Quantum bond vibrations in a C₂₈H₁₆ skeleton with seven six-membered rings

In a Su–Schrieffer–Heeger model without Coulomb terms, 28 π electrons in all, each of spin ½, move on 28 carbon atoms, bonded along 1–2–3–4–5–6–7–8–9–10–11–12–13–14–15–6, 1–24–9, 3–8, 4–28–27–26–25–5, 7–12, 13–19–18–17–16–14, 16–23–22–21–20–17. The one-electron matrix h has −t on each of the 34 bonds, and each t is the coordinate of its own untruncated oscillator, with the potential (t − 1)²/κ and the quantum ω. In units of an unstrained bond's hopping, κ = 1 and ω = 0.05. Enclose the ground energy E, counted from the free oscillators' zero-point energy.

Bounds are rounded outwards (lower ones down, upper ones up), and both terms of a bond's energy are rounded so as to lower it. The tables' gaps come from the printed numbers.

At t = 1, det(x + h) = (x − 1)(x + 1)(x² − 2)(x²⁴ − 31x²² + 414x²⁰ − 3136x¹⁸ + 14935x¹⁶ − 46863x¹⁴ + 98761x¹² − 139911x¹⁰ + 131220x⁸ − 78725x⁶ + 28326x⁴ − 5379x² + 392). The occupied Hückel levels are −2.635, −2.368, −2.104, −1.978, −1.600, −1.561, −1.414, −1.311, −1.140, −1.000, −0.876, −0.848, −0.662, −0.416, which before rounding give −39.824. A Lewis structure that doubles 1–24, 2–3, 4–28, 5–25, 6–15, 7–12, 8–9, 10–11, 13–14, 16–23, 17–20, 18–19, 21–22, 26–27, at t = 2, gives E ≤ −14·3 = −42.

At any geometry the electrons' energy is at least −tr|X|, with X = h − μ, and tr|X| ≤ tr(A + XA⁻¹X)/2 for every matrix A > 0. That is quadratic in the t's, so H lies above a set of softened harmonic oscillators. For μ = 0 and a diagonal A, each atom adds −A/2. A bond gains −ct², with c the mean of 1/A on its two atoms, and its ground energy is −c/(1 − κc) + (ω/2)(√(1 − κc) − 1).
A = 2.6, as in McClelland's bound, gives E ≥ −28·1.3 − 34(0.625 + 0.0054) = −57.8336. Better, take A = 2.4 on the 16 atoms with two bonds and 2.8 on the twelve atoms with three bonds:
ten bonds of type 2–2: c = 5/12, 1 − κc = 7/12, energy −0.7143 − 0.006
twelve bonds of type 2–3: c = 65/168, 1 − κc = 103/168, energy −0.6311 − 0.0055
twelve bonds of type 3–3: c = 5/14, 1 − κc = 9/14, energy −0.5556 − 0.005
So E ≥ −(16·2.4 + 12·2.8)/2 − 10·0.7203 − 12·0.6366 − 12·0.5606 = −57.5694.

From above, relaxing the bonds to t = 1 + κp, with p the bond order, moves the levels to −4.07, −3.71, −3.36, −3.16, −2.58, −2.55, −2.23, −2.05, −1.80, −1.63, −1.50, −1.37, −1.11, −0.80, at an elastic cost of 12.032. From the unrounded levels, that determinant gives E ≤ −51.792, and mixing in states with one phonon and one electron–hole pair gives E ≤ −51.861 (40 ms). The unrounded levels' HOMO–LUMO gap goes from 0.831 to 1.606. The tables give upper minus lower bound relative to the upper bound's gain over Hückel, here 12.037. The choice A = |X|, with μ at the Fermi level, makes the inequality exact at one geometry. At the relaxed one its diagonal is 2.22, 2.12, 2.43, 2.43, 2.44, 2.43, 2.42, 2.43, 2.48, 2.14, 2.17, 2.42, 2.40, 2.44, 2.06, 2.44, 2.48, 2.13, 2.17, 2.15, 2.21, 2.20, 2.16, 2.12, 2.16, 2.21, 2.20, 2.17. The first two rows are worked above, and each later bound is a separate certificate with a full matrix A.
A | E ≥ | gap
a number | −57.8336 | 50%
by number of bonds | −57.5694 | 47%
|X| with every t ≈ 1.58 | −52.428 | 4.7%
|X| at the relaxed geometry | −52.067 | 1.7%
optimized (10 ms) | −52.066 | 1.7%

At the relaxed geometry the comparison potential touches the true one and is convex, so for classical nuclei that geometry is the global minimum (to 10⁻⁶ in energy). The optimized A leaves frequencies of 0.55 to 0.80 times ω. Against the determinant it loses 0.274, 0.61% of that in the potential's minimum and 99.39% in zero-point energy, while the phonon admixture gains 0.069. Uncertified:
bonds | Hückel p | relaxed t | mean t in the lower bound
1–2 | 0.65 | 1.63 | 1.63
1–24 | 0.69 | 1.70 | 1.70
2–3 | 0.63 | 1.66 | 1.65
3–4, 5–6 | 0.42 | 1.36 | 1.37
3–8 | 0.54 | 1.54 | 1.54
4–5 | 0.56 | 1.60 | 1.59
4–28 | 0.61 | 1.61 | 1.61
5–25 | 0.60 | 1.61 | 1.61
6–7 | 0.51 | 1.50 | 1.50
6–15 | 0.65 | 1.69 | 1.68
7–8 | 0.51 | 1.48 | 1.48
7–12 | 0.55 | 1.60 | 1.59
8–9 | 0.53 | 1.56 | 1.56
9–10 | 0.52 | 1.46 | 1.46
9–24 | 0.58 | 1.58 | 1.58
10–11, 18–19 | 0.76 | 1.81 | 1.80
11–12, 13–19 | 0.53 | 1.48 | 1.48
12–13 | 0.50 | 1.51 | 1.50
13–14 | 0.55 | 1.59 | 1.58
14–15 | 0.58 | 1.57 | 1.57
14–16 | 0.46 | 1.43 | 1.43
16–17 | 0.54 | 1.58 | 1.58
16–23 | 0.59 | 1.58 | 1.57
17–18 | 0.51 | 1.46 | 1.46
17–20 | 0.57 | 1.57 | 1.56
20–21 | 0.71 | 1.73 | 1.73
21–22 | 0.62 | 1.59 | 1.59
22–23 | 0.70 | 1.73 | 1.72
25–26, 27–28 | 0.69 | 1.70 | 1.69
26–27 | 0.64 | 1.63 | 1.63

one change | range of relaxed t | E ≥, relaxed A | E ≥, optimized A | E ≤ | gap
ω = 0.03 | as above | −51.958 | −51.957 | −51.834 | 1.0%
ω = 0.3 | as above | −53.438 | −53.383 | −52.151 | 10%
ω = 0.5 | as above | −54.535 | −54.391 | −52.341 | 16%
ω = 1 | as above | −57.278 | −56.775 | −52.719 | 31%
κ = 0.1 | 1.04 to 1.08 | −41.052 | −41.052 | −41.025 | 2.2%
κ = 0.2 | 1.08 to 1.15 | −42.278 | −42.278 | −42.227 | 2.1%
κ = 0.3 | 1.12 to 1.23 | −43.503 | −43.503 | −43.429 | 2.1%
κ = 1.2 | 1.42 to 1.98 | −54.516 | −54.514 | −54.277 | 1.6%
κ = 1.5 | 1.50 to 2.25 | −58.193 | −58.191 | −57.911 | 1.5%